Density-matrix bounds for HAsO as the orbital space grows

The model geometry is Cs, with these bond lengths in Å: As–O 1.63; As–H 1.57. Angle: H–As–O 102°. H(M) is the Coulomb Hamiltonian of 10 electrons in the 5 highest filled orbitals of restricted Hartree–Fock/cc-pVTZ and the first M − 5 of their MP2 natural virtual orbitals, with 16 inner orbitals (12 a′, 4 a″) kept full. This finite model is defined by its integrals in double precision, and its lower bounds say nothing about the continuum.

Orbitals (Cs labels; main atomic weights; outer means beyond the valence shells):
1 (a′): σ(As–O, As–H); As 4s 53%, H 1s 16%
2 (a′): mixed; O 2p 54%, As 4p 26%
3 (a′): mixed; O 2p 70%, As 4p 18%
4 (a″): π(As–O); O 2p 71%, As 4p 27%
5 (a′): in-plane π*(As–O); As 4p 33%, O 2p 32%, H 1s 20%
6 (a″): π*(As–O); As 4p 67%, O 2p 27%
7 (a′): σ*(As–O); As 4p 40%, O 2p 17%, non-valence 30%
8 (a′), 9 (a′): partly outer
10 (a″): outer As d

E(M) is its lowest singlet eigenvalue, in millihartree (mEh) from the Hartree–Fock determinant Φ, at −2309.6586 hartree. How tight are the lower bounds at M = 6, 7, 8, 9 and 10, and does a bound for one space hold in the next?

Energy bounds are rounded outwards (lower ones down, upper ones up), and the tabulated MP2, CCSD and CCSD(T) energies towards E. The gaps and percentages that follow come from the printed numbers, and are rounded up where marked ≤.

⟨H⟩ is linear in the one- and two-electron density matrices (the moments), so its minimum under conditions that every state obeys is a lower bound, here certified in interval arithmetic. The minimizing moments are called the optimum. With annihilators a, occupations n = a†a and their total N, ⟨B†B⟩ ≥ 0 for any linear combination B of monomials aa (D), a†a† (Q) or a†a (G). For aaa (T1) or a†aa (T2), the three-electron terms cancel in ⟨B†B + BB†⟩ ≥ 0. The moments are spin-invariant, and obey the sum rules ⟨X(N − 10)⟩ = ⟨XS_z⟩ = 0 for X = 1 or a†a.

The MP2 occupations of orbitals 6 to 10 are 0.074, 0.040, 0.034, 0.014, 0.0089. Full CI gives the trial states Ψ, which are numerically exact.
M | determinants | totally symmetric singlet functions | distinct moments | E ≤
6 | C(6,5)² = 36 | 13 | 204 | −36.3087
7 | C(7,5)² = 441 | 106 | 365 | −72.6040
8 | C(8,5)² = 3,136 | 616 | 616 | −111.158
9 | C(9,5)² = 15,876 | 2,744 | 990 | −130.092
10 | C(10,5)² = 63,504 | 9,800 | 1,391 | −144.57

Lower bounds, each with its gap over the correlation energy −E(M) and its seconds (– was not run):
M | DQ | DQG | DQG+T1 | DQG+T1+T2
6 | −36.3088 (≤ 0.00028%, 0.02) | −36.3088 (≤ 0.00028%, 0.04) | −36.3088 (≤ 0.00028%, 0.08) | −36.3088 (≤ 0.00028%, 0.4)
7 | −242.2 (234%, 0.06) | −75.68 (4.2%, 0.1) | −74.88 (3.1%, 0.2) | −72.7511 (0.20%, 1.5)
8 | −666 (499%, 0.1) | −120.07 (8.0%, 0.2) | −117.28 (5.5%, 0.5) | −111.619 (0.41%, 4.4)
9 | −1019 (683%, 0.4) | −146.27 (12%, 0.6) | −138.18 (6.2%, 1.4) | −130.707 (0.47%, 13)
10 | −1452 (904%, 0.7) | −170.7 (18%, 1.1) | −156.03 (7.9%, 2.9) | –
At M = 6 there are only two holes, for which Q is exact.

At M = 7 (moments are uncertified), the DQG optimum violates T2, for example on orbitals 4 [π(As–O)], 6 [π*(As–O)] and 7 [σ*(As–O)]. Take B₁ = a†₄↓a₇↑a₆↑, B₂ = a†₆↓a₇↑a₄↑ and B₃ = a†₇↓a₆↑a₄↑ (braces are anticommutators).
rounded mean of | Ψ | DQG
{B₁†, B₁} = (1−n₄↓)n₆↑n₇↑ + n₄↓(1−n₆↑)(1−n₇↑) = n₄↓ − n₄↓n₆↑ − n₄↓n₇↑ + n₆↑n₇↑ | 0.94429 | 0.94104
{B₂†, B₂} = n₄↑(1−n₆↓)n₇↑ + (1−n₄↑)n₆↓(1−n₇↑) | 0.03482 | 0.03778
{B₃†, B₃} = n₄↑n₆↑(1−n₇↓) + (1−n₄↑)(1−n₆↑)n₇↓ | 0.00264 | 0.00141
{B₁†, B₂} = −[n₇↑ + (1−n₇↑)]a†₆↑a†₆↓a₄↓a₄↑ = −a†₆↑a†₆↓a₄↓a₄↑ | 0.16587 | 0.17362
{B₁†, B₃} = [n₆↑ + (1−n₆↑)]a†₇↑a†₇↓a₄↓a₄↑ = a†₇↑a†₇↓a₄↓a₄↑ | −0.01214 | −0.00943
{B₂†, B₃} = −[n₄↑ + (1−n₄↑)]a†₇↑a†₇↓a₆↓a₆↑ = −a†₇↑a†₇↓a₆↓a₆↑ | −0.00464 | −0.00470
For B = B₁ − 6B₂ − 11B₃, the last column gives ⟨B†B + BB†⟩ = 0.94104 + 36×0.03778 + 121×0.00141 − 12×0.17362 + 22×0.00943 − 132×0.00470 = −0.02465, against 0.18141 in Ψ. Alone, this 3×3 block gains next to nothing.

At M = 8, the DQG optimum violates T1, for example on orbitals 2, 3 [mixed], 5 [in-plane π*(As–O)] and 8 [partly outer]. Take B₁ = a₈↑a₅↑a₂↑ and B₂ = a₈↑a₃↑a₂↑.
rounded mean of | Ψ | DQG
{B₁†, B₁} = n₂↑n₅↑n₈↑ + (1−n₂↑)(1−n₅↑)(1−n₈↑) = 1 − n₂↑ − n₅↑ − n₈↑ + n₂↑n₅↑ + n₂↑n₈↑ + n₅↑n₈↑ | 0.0067 | 0.0063
{B₂†, B₂} = n₂↑n₃↑n₈↑ + (1−n₂↑)(1−n₃↑)(1−n₈↑) | 0.0044 | 0.0028
{B₁†, B₂} = [n₂↑n₈↑ − (1−n₂↑)(1−n₈↑)]a†₅↑a₃↑ = −(1 − n₂↑ − n₈↑)a†₅↑a₃↑ | 0.0044 | 0.0049
In the last column the cross term's size exceeds the Cauchy–Schwarz limit √(0.0063×0.0028) = 0.0042. For B = B₁ − 2B₂, ⟨B†B + BB†⟩ = 0.0063 + 4×0.0028 − 4×0.0049 = −0.0021, against 0.0067 in Ψ. Alone, this 2×2 block gives E ≥ −120.03, closing 0.4% of the gap.

At M = 8, the DQG optimum violates T2, for example on orbitals 2, 3 [mixed], 5 [in-plane π*(As–O)], 7 [σ*(As–O)] and 8 [partly outer]. Take B₁ = a†₇↓a₈↑a₂↑, B₂ = a†₇↓a₈↑a₅↑ and B₃ = a†₇↓a₈↑a₃↑.
rounded mean of | Ψ | DQG
{B₁†, B₁} = n₂↑(1−n₇↓)n₈↑ + (1−n₂↑)n₇↓(1−n₈↑) = n₇↓ − n₂↑n₇↓ + n₂↑n₈↑ − n₇↓n₈↑ | 0.01133 | 0.01064
{B₂†, B₂} = n₅↑(1−n₇↓)n₈↑ + (1−n₅↑)n₇↓(1−n₈↑) | 0.00838 | 0.00765
{B₃†, B₃} = n₃↑(1−n₇↓)n₈↑ + (1−n₃↑)n₇↓(1−n₈↑) | 0.00714 | 0.00657
{B₁†, B₂} = [(1−n₇↓)n₈↑ − n₇↓(1−n₈↑)]a†₂↑a₅↑ = −(n₇↓ − n₈↑)a†₂↑a₅↑ | −0.00073 | −0.00078
{B₁†, B₃} = [(1−n₇↓)n₈↑ − n₇↓(1−n₈↑)]a†₂↑a₃↑ = −(n₇↓ − n₈↑)a†₂↑a₃↑ | 0.00377 | 0.00424
{B₂†, B₃} = [(1−n₇↓)n₈↑ − n₇↓(1−n₈↑)]a†₅↑a₃↑ = −(n₇↓ − n₈↑)a†₅↑a₃↑ | 0.00508 | 0.00621
For B = B₁ + 2B₂ − 2B₃, the last column gives ⟨B†B + BB†⟩ = 0.01064 + 4×0.00765 + 4×0.00657 − 4×0.00078 − 4×0.00424 − 8×0.00621 = −0.00224, against 0.01477 in Ψ. Alone, this 3×3 block gains next to nothing.

At M = 9, the DQG optimum violates T1, for example on orbitals 2, 3 [mixed], 5 [in-plane π*(As–O)], 7 [σ*(As–O)] and 8, 9 [partly outer]. Take B₁ = a₇↑a₅↑a₂↑, B₂ = a₈↑a₃↑a₂↑ and B₃ = a₉↑a₅↑a₃↑.
rounded mean of | Ψ | DQG
{B₁†, B₁} = n₂↑n₅↑n₇↑ + (1−n₂↑)(1−n₅↑)(1−n₇↑) = 1 − n₂↑ − n₅↑ − n₇↑ + n₂↑n₅↑ + n₂↑n₇↑ + n₅↑n₇↑ | 0.0071 | 0.0080
{B₂†, B₂} = n₂↑n₃↑n₈↑ + (1−n₂↑)(1−n₃↑)(1−n₈↑) | 0.0075 | 0.0055
{B₃†, B₃} = n₃↑n₅↑n₉↑ + (1−n₃↑)(1−n₅↑)(1−n₉↑) | 0.0041 | 0.0011
{B₁†, B₂} = [n₂↑ + (1−n₂↑)]a†₅↑a†₇↑a₈↑a₃↑ = a†₅↑a†₇↑a₈↑a₃↑ | 0.0038 | 0.0046
{B₁†, B₃} = [n₅↑ + (1−n₅↑)]a†₂↑a†₇↑a₉↑a₃↑ = a†₂↑a†₇↑a₉↑a₃↑ | −0.0005 | 0.0003
{B₂†, B₃} = −[n₃↑ + (1−n₃↑)]a†₂↑a†₈↑a₉↑a₅↑ = −a†₂↑a†₈↑a₉↑a₅↑ | −0.0031 | −0.0028
For B = B₁ − B₂ − 2B₃, the last column gives ⟨B†B + BB†⟩ = 0.0080 + 0.0055 + 4×0.0011 − 2×0.0046 − 4×0.0003 − 4×0.0028 = −0.0037, against 0.0130 in Ψ. Alone, this 3×3 block gives E ≥ −146.23, closing 0.2% of the gap.

The best bounds enclose the fall in E at each step. The last two columns name the first trial state that lies below the smaller space's lower bound.
step | at least | at most | undercuts DQG | undercuts DQ
6 → 7 | −36.3088 − (−72.6040) = 36.2952 | −36.3087 − (−72.7511) = 36.4424 | M = 7 | M = 7
7 → 8 | −72.7511 − (−111.158) = 38.4069 | −72.6040 − (−111.619) = 39.015 | M = 8 | none here
8 → 9 | −111.619 − (−130.092) = 18.473 | −111.158 − (−130.707) = 19.549 | M = 9 | none here
9 → 10 | −130.707 − (−144.57) = 13.863 | −130.092 − (−156.03) = 25.938 | none here | none here
So a bound does not carry over: the best one for M = 6, 7, 8 or 9 is provably false in the next space.

Floating-point approximations, and the side of E(M) on which the bounds put them:
M | MP2 | CCSD | CCSD(T)
6 | −21.8 above | −36.3087 undecided | −36.3087 undecided
7 | −62.4 above | −71.18 above | −72.16 above
8 | −112.96 below | −108.1 above | −110.39 above
9 | −127.3 above | −127.0 above | −129.07 above
10 | −137.0 above | −140.8 above | −143.37 above
With all 66 virtual orbitals, MP2 gives −300.7.